Random isotopes in a harmonic edge-centred honeycomb lattice: the zero-point energy

Atoms of mass 1 (A) and 1/2 (B) on the infinite edge-centred honeycomb lattice (A sites at the corners of hexagons and B sites on their edges) have one displacement x each. An A site (2/5 of all) has 3 neighbours, and a B site has 2 neighbours. A bond costs ½K(x_i − x_j)², with K = 1. Independently, with probability 2/3, each atom has its mass multiplied by 2.
Bound the quantum ground-state energy per atom, e, with ħ = 1.

Bounds and ranges, including those in percent, are rounded outwards (lower ends down, upper ends up). Gaps and other percentages come from the printed bounds.

Let ξ = 1 or 1/2 be the factor on an atom's inverse mass, so that ξ_k = ⟨ξᵏ⟩ = 2/3, 1/2, 5/12, 3/8, 17/48. With D the force-constant matrix in mass-weighted coordinates, e = ½ tr √D per atom. This is 0.88018 to 0.88025 if every ξ = 1, and 0.62238 to 0.62243 if every ξ = 1/2. It is jointly concave in the ξ's and, as a trace norm, jointly convex in their square roots. By Jensen's inequality, the uniform crystal with ξ = 2/3 gives e ≤ 0.7188, and that with ξ = 0.6476 ≤ ⟨√ξ⟩² gives e ≥ 0.7083. The latter is also the energy of two pure domains, up to rounding.

At most μ₀ = 1 mode per atom can have ω > 0. The moments μ_k = tr Dᵏ per atom are sums over closed walks on the atoms. Staying has the weight 3/m on A and 2/m on B, and stepping along a bond −K/m. Using one atom j times brings a factor ξ_j:
μ₁ = 3.6ξ₁ = 2.4
μ₂ = 13.2ξ₂ + 4.8ξ₁² = 131/15
μ₃ = 49.2ξ₃ + 50.4ξ₁ξ₂ = 37.3
μ₄ = 186ξ₄ + 240ξ₁ξ₃ + 124.8ξ₂² + 28.8ξ₁²ξ₂ = 10441/60
μ₅ = 711.6ξ₅ + 1092ξ₁ξ₄ + 1176ξ₂ξ₃ + 240ξ₁²ξ₃ + 264ξ₁ξ₂² = 309049/360

Now 2e sums ω over the modes, and μ_k sums ω²ᵏ. By Hölder's inequality, e ≤ ½√(μ₀μ₁) ≤ 0.7746 and e ≥ ½√(μ₁³/μ₂) ≥ 0.6290. Polynomials that are nonnegative for ω ≥ 0 and have no odd power beyond ω, summed over the modes, do better:
(ω − 1)²(ω − 2)²(ω² + 6ω + 11) = ω⁶ − 12ω⁴ + 75ω² − 108ω + 44 ≥ 0, so 216e ≤ 44μ₀ + 75μ₁ − 12μ₂ + μ₃, or e ≤ 0.7246.
ω(ω − 1.5)²(ω − 2.5)²(316ω³ + 2528ω² + 7201ω + 7680) = 316ω⁸ − 5597ω⁶ + 36387.25ω⁴ − 129135.9375ω² + 108000ω ≥ 0, so 216000e ≥ 129135.9375μ₁ − 36387.25μ₂ + 5597μ₃ − 316μ₄, or e ≥ 0.6755.

Such polynomials with n double roots need the moments up to μ_2n, and the best roots are Gauss nodes. The moments are exact, from an expansion in the fluctuations of ξ with the listed number of terms.
n | μ_2n/μ_(2n−1) | terms | e ≥ | e ≤ | gap/upper bound | seconds from n − 1 to n
2 | 4.67 | 38 | 0.680 | 0.724 | 6.1% | 0.002
3 | 5.12 | 134 | 0.6951 | 0.7142 | 2.7% | 0.002
4 | 5.38 | 436 | 0.7020 | 0.7117 | 1.4% | 0.003
5 | 5.55 | 1394 | 0.7048 | 0.7106 | 0.82% | 0.005
6 | 5.67 | 4290 | 0.7064 | 0.7101 | 0.52% | 0.01
8 | 5.85 | 40052 | 0.70792 | 0.70965 | 0.24% | 0.2
10 | 5.97 | 366422 | 0.70847 | 0.70944 | 0.14% | 2
12 | 6.05 | 3304278 | 0.70877 | 0.70936 | 0.083% | 20
In all, 0.70877 ≤ e ≤ 0.70936.

The random mixture lies 0.05% to 0.15% above two pure domains, so zero-point motion strictly favours demixing. At other probabilities, with n = 11 or the domains for the lower bound:
probability | μ₁ | μ₂ | e ≥ | e ≤ | excess over domains
0.1 | 3.42 | 16.542 | 0.85440 (domains) | 0.85495 | at most 0.065%
0.25 | 3.15 | 14.4 | 0.81606 | 0.81668 | 0.03% to 0.12%
0.5 | 2.7 | 10.95 | 0.75177 | 0.75247 | 0.05% to 0.16%
0.75 | 2.25 | 7.65 | 0.68701 | 0.68777 | 0.01% to 0.14%
0.9 | 1.98 | 5.742 | 0.64816 (domains) | 0.64871 | at most 0.085%